Lowest level of a polyomino of 18 squares with repulsive walls

· A · · · · ·
· B C · D · ·
· E F G H I J
K L M N O · ·
· P Q R · · ·

In the union of these 18 unit squares, a particle has the energy ∫|∇ψ|² + ∮αψ², so that ∂ψ/∂n + αψ = 0 on the boundary. Here α = 2 on every wall. Bound the lowest eigenvalue λ, in the continuum. Then bound the probabilities of some well-occupied squares.

Bounds, including those on probabilities, are rounded outwards (lower ones down, upper ones up). Gaps and the probabilities' ranges come from the printed bounds.

A constant ψ gives λ ≤ (2×26)/18 = 26/9. Along a straight run of squares, the energy per unit probability is at least the lowest level of an interval with the same length and end coefficients.

direction | runs | length | α at the ends | level ≥
along x | A, D | 1 | 2, 2 | 2.960
along x | BC | 2 | 2, 2 | 1.159
along x | EFGHIJ | 6 | 2, 2 | 0.202
along x | KLMNO | 5 | 2, 2 | 0.276
along x | PQR | 3 | 2, 2 | 0.631
along y | ABELP | 5 | 2, 2 | 0.276
along y | CFMQ | 4 | 2, 2 | 0.399
along y | DHO, GNR | 3 | 2, 2 | 0.631
along y | I, J, K | 1 | 2, 2 | 2.960

No square's two runs are cheaper than E's, so slicing gives λ ≥ 0.478.

From above, try a piecewise bilinear ψ with these corner values:

 ·  1  0  ·  ·  ·  ·  ·
 ·  2  4  2  0  1  ·  ·
 ·  5 12  8  5  3  1  0
 1  7 17 18 12  4  0  0
 1  6 15 16  8  2  ·  ·
 ·  2  6  6  2  ·  ·  ·

Summed over A to R, ∫|∇ψ|² = (48 + 328 + 352 + 84 + 516 + 376 + 564 + 282 + 58 + 4 + 184 + 556 + 30 + 352 + 352 + 532 + 544 + 616)/6 = 963 and ∫ψ² = (132 + 1348 + 1696 + 222 + 4038 + 6988 + 4440 + 1428 + 172 + 4 + 598 + 4834 + 9816 + 6736 + 1696 + 2152 + 4432 + 2608)/36 = 4445/3. The integral of ψ² is 1045/3 where α = 2. So λ ≤ 4979/4445 ≤ 1.121.

Hersch's method gives each shared edge its own number p, and adds p∫ψ² over that edge to the energy on one side and −p∫ψ² on the other, which changes nothing in total. Each square then separates into intervals with these Robin coefficients at their ends (α at walls), and λ is at least the lowest square's level. The table gives each interval's two coefficients and its ground state, with rounded constants and coordinates measured within the square, and adds up the exact levels, each rounded down.

square | x ends: ground state | y ends: ground state | level ≥
A | (2, 2): cos(1.72x − 0.86) | (−1.427, 2): sinh(1.40(1−y) + 0.86) | 2.960 − 1.950 = 1.010
B | (2, −0.172): sin(0.949x + 0.44) | (−0.529, 1.427): sin(0.332(1−y) + 0.23) | 0.899 + 0.109 = 1.008
C | (0.172, 2): sin(1.18(1−x) + 0.53) | (−0.844, 2): sinh(0.622(1−y) + 0.32) | 1.396 − 0.387 = 1.009
D | (2, 2): cos(1.72x − 0.86) | (−1.427, 2): sinh(1.40(1−y) + 0.86) | 2.960 − 1.950 = 1.010
E | (2, −0.267): sin(0.863x + 0.41) | (−0.15, 0.529): cos(0.515y + 0.28) | 0.745 + 0.265 = 1.010
F | (0.267, 0.294): cos(0.732x − 0.35) | (−0.138, 0.844): cos(0.689y + 0.20) | 0.535 + 0.474 = 1.009
G | (−0.294, 0.493): sin(0.225(1−x) + 0.43) | (−0.134, 2): sin(0.979(1−y) + 0.46) | 0.050 + 0.959 = 1.009
H | (−0.493, 1.398): sin(0.407(1−x) + 0.28) | (−0.073, 1.427): sin(0.919(1−y) + 0.57) | 0.165 + 0.845 = 1.010
I | (−1.398, 1.427): sinh(1.40(1−x) + 2.3) | (2, 2): cos(1.72y − 0.86) | −1.950 + 2.960 = 1.010
J | (−1.427, 2): sinh(1.40(1−x) + 0.86) | (2, 2): cos(1.72y − 0.86) | −1.950 + 2.960 = 1.010
K | (2, −1.427): sinh(1.40x + 0.86) | (2, 2): cos(1.72y − 0.86) | −1.950 + 2.960 = 1.010
L | (1.427, −0.336): sin(0.667x + 0.44) | (0.466, 0.15): cos(0.752y − 0.55) | 0.444 + 0.565 = 1.009
M | (0.336, 0.185): cos(0.703x − 0.45) | (0.419, 0.138): cos(0.718y − 0.53) | 0.494 + 0.515 = 1.009
N | (−0.185, 0.784): cos(0.614x + 0.29) | (0.579, 0.134): cos(0.796y − 0.63) | 0.376 + 0.633 = 1.009
O | (−0.784, 2): sinh(0.502(1−x) + 0.26) | (2, 0.073): sin(1.12y + 0.51) | −0.252 + 1.262 = 1.010
P | (2, −0.343): sin(0.785x + 0.37) | (2, −0.466): sin(0.628y + 0.30) | 0.615 + 0.394 = 1.009
Q | (0.343, 0.214): cos(0.727x − 0.44) | (2, −0.419): sin(0.694y + 0.33) | 0.528 + 0.480 = 1.008
R | (−0.214, 2): sin(0.912(1−x) + 0.43) | (2, −0.579): sin(0.422y + 0.21) | 0.832 + 0.177 = 1.009

Hence λ ≥ 1.008, set by B and Q. Subdividing tightens this. Each row below uses the optimal p on its grid for the lower bound, and Rayleigh–Ritz with piecewise biquadratic functions for the upper one. Graded parts grow as 1:3:5:… from both ends.

parts per side | numbers p | functions | lower | upper | gap/upper | time
1 | 23 | 99 | 1.010 | 1.026 | 1.6% | 10 ms
2 equal | 118 | 341 | 1.0172 | 1.0236 | 0.63% | 20 ms
4 graded | 524 | 1257 | 1.0211 | 1.0230 | 0.19% | 60 ms
8 graded | 2200 | 4817 | 1.02241 | 1.02289 | 0.047% | 0.2 s
16 graded | 9008 | 18849 | 1.02275 | 1.02288 | 0.013% | 1.2 s

Add a potential ±v where the ground state has probability P. As a trial state it gives λ(±v) ≤ λ ± vP, so with λ ≤ 1.02288, Hersch's lower bounds on λ(+v) and λ(−v) confine P.

place | v | λ(+v) ≥ | λ(−v) ≥ | proved range of P | best trial state
M | 0.1 | 1.04040 | 1.00451 | 17.5% to 18.4% | 18.0%
F | 0.1 | 1.03603 | 1.00887 | 13.1% to 14.1% | 13.6%
N | 0.1 | 1.03488 | 1.01001 | 12.0% to 12.9% | 12.4%
L | 0.1 | 1.03191 | 1.01305 | 9.0% to 9.9% | 9.4%